How low can the lattice energy of rigid-ion CsScF₄ be, over all crystal structures?

Ions are modelled as classical hard spheres with central point charges: Cs⁺ of radius 1.7 Å, Sc³⁺ of radius 0.75 Å and F⁻ of radius 1.35 Å. Two ions that don't overlap have the energy Z_i Z_j/r, with r in Å, so the unit is e²/(4πε₀ Å), about 14.4 eV. The radii only define a model, which needn't reproduce a real compound. Bound E₀, the infimum of the Ewald energy per formula unit over all periodic arrangements with the composition CsScF₄, at any density and with any cell.

Bounds are rounded outwards (lower ones down, upper ones up), and the separate crystals' energies up. Gaps come from the printed bounds, as does the final percentage saved, which is rounded up.

Onsager spreads each charge over its ion's surface. By Newton's theorem no pair energy changes, and the total with the self-energies Z²/(2R) is a nonnegative field energy. So E₀ ≥ −(1/1.7 + 9/0.75 + 4/1.35)/2 ≈ −(0.5882 + 12 + 2.963)/2 ≥ −7.78. Shells of like sign may overlap, since that only lowers their repulsion. So the cations' shells can grow by δ if the anions' shrink by δ. The best δ solves 1/(1.7 + δ)² + 9/(0.75 + δ)² = 4/(1.35 − δ)², and δ = 0.52 gives E₀ ≥ −(1/2.22 + 9/1.27 + 4/0.83)/2 ≈ −(0.4505 + 7.0866 + 4.8193)/2 ≥ −6.18.

The contact distances are Cs–Cs 3.4, Cs–Sc 2.45, Cs–F 3.05, Sc–Sc 1.5, Sc–F 2.1, F–F 2.7, and the radius ratios are 1.26 and 0.56. Each structure type (or its antitype) below has its free parameters tuned within a range and is shrunk until ions touch. Only the nearest shells are listed.
type | F around Cs | F around Sc | touching, to 0.5% | volume (Å³) | E, at most
TlAlF₄ (c/a = 1.72) | 8 at 3.33, 8 at 4.18 | 6 at 2.10, 16 at 4.70 | Sc–F | 127 | −4.809
zircon (c/a = 0.95) | 4 at 3.05, 4 at 3.49 | 4 at 2.10, 4 at 4.51 | Cs–F, Sc–F | 182 | −4.400
The first is P4/mmm with a = 4.200 and c/a = 1.72, Cs at (1/2, 1/2, 1/2), Sc at (0, 0, 0), F at (0, 1/2, 0) and (0, 0, 0.291). Separate crystals, CsF (CsCl type, −0.5779) + ScF₃ (ReO₃ type, −4.2637), give −4.841, which is lower.
The TlAlF₄ type lies 1.371 above the better smearing bound. Overlapping shells account (from unrounded values) for 0.1% (Cs–Cs), and field energy for the rest.

More generally, replace each pair energy by a smooth h_ij(r) that is no larger beyond contact. If the matrix of Fourier transforms ĥ_ij(k) is positive semidefinite, the sum of h over all pairs and self-pairs is a sum of squares over k, so E₀ ≥ −[h_CsCs(0) + h_ScSc(0) + 4h_FF(0)]/2. A semidefinite program takes h_ij as a Gaussian-smoothed pair energy plus a polynomial in r² times a Gaussian, and interval arithmetic verifies it. Its dual is the relaxed optimum, a set of neighbour shells (uncertified, and counted only above 0.02 neighbours) that no crystal need have. Gaps are relative to the best lattice energy found.
method | F touching Cs | F touching Sc | h_CsCs(0), h_ScSc(0), h_FF(0) | lower bound | gap | seconds (per Gaussian width)
ionic radii | – | – | 0.588, 12.000, 0.741 | −7.78 | 61% | –
shifted radii | – | – | 0.450, 7.087, 1.205 | −6.18 | 28% | –
degree 3 | 0 | 11.2 | 0.4770, 5.4393, 1.2543 | −5.467 | 13% | 0.6
degree 7 | 2.69 | 9.96 | 0.3887, 5.3838, 1.2047 | −5.296 | 9.4% | 1.1
degree 15 | 2.93 | 9.8 | 0.381, 5.385, 1.199 | −5.281 | 9.1% | 2.9
degree 23 | 2.92 | 9.8 | 0.381, 5.386, 1.198 | −5.280 | 9.1% | 3.9
So −5.280 ≤ E₀ ≤ −4.841.

nearest shells | relaxed optimum | TlAlF₄ type
Cs around Cs | 16.7 at 7.96 | 4 at 4.20, 4 at 5.94
Sc around Cs | 3.05 at 4.59, 1.26 at 6.96 | 8 at 4.68, 16 at 7.56
F around Cs | 2.92 at 3.05, 5.13 at 4.78 | 8 at 3.33, 8 at 4.18
Sc around Sc | 12.6 at 3.66, 16 at 5.83 | 4 at 4.20, 4 at 5.94
F around Sc | 9.8 at 2.10, 21.8 at 3.78 | 6 at 2.10, 16 at 4.70
F around F | 11.7 at 2.70, 13.1 at 4.09 | 6 at 2.97, 0.5 at 3.02
Without the hard cores between like charges, the bound falls to −5.545, and the optimum has F–F pairs at 2.22.

So forming CsScF₄ from the separate crystals above can save at most 9.1% of their lattice energy.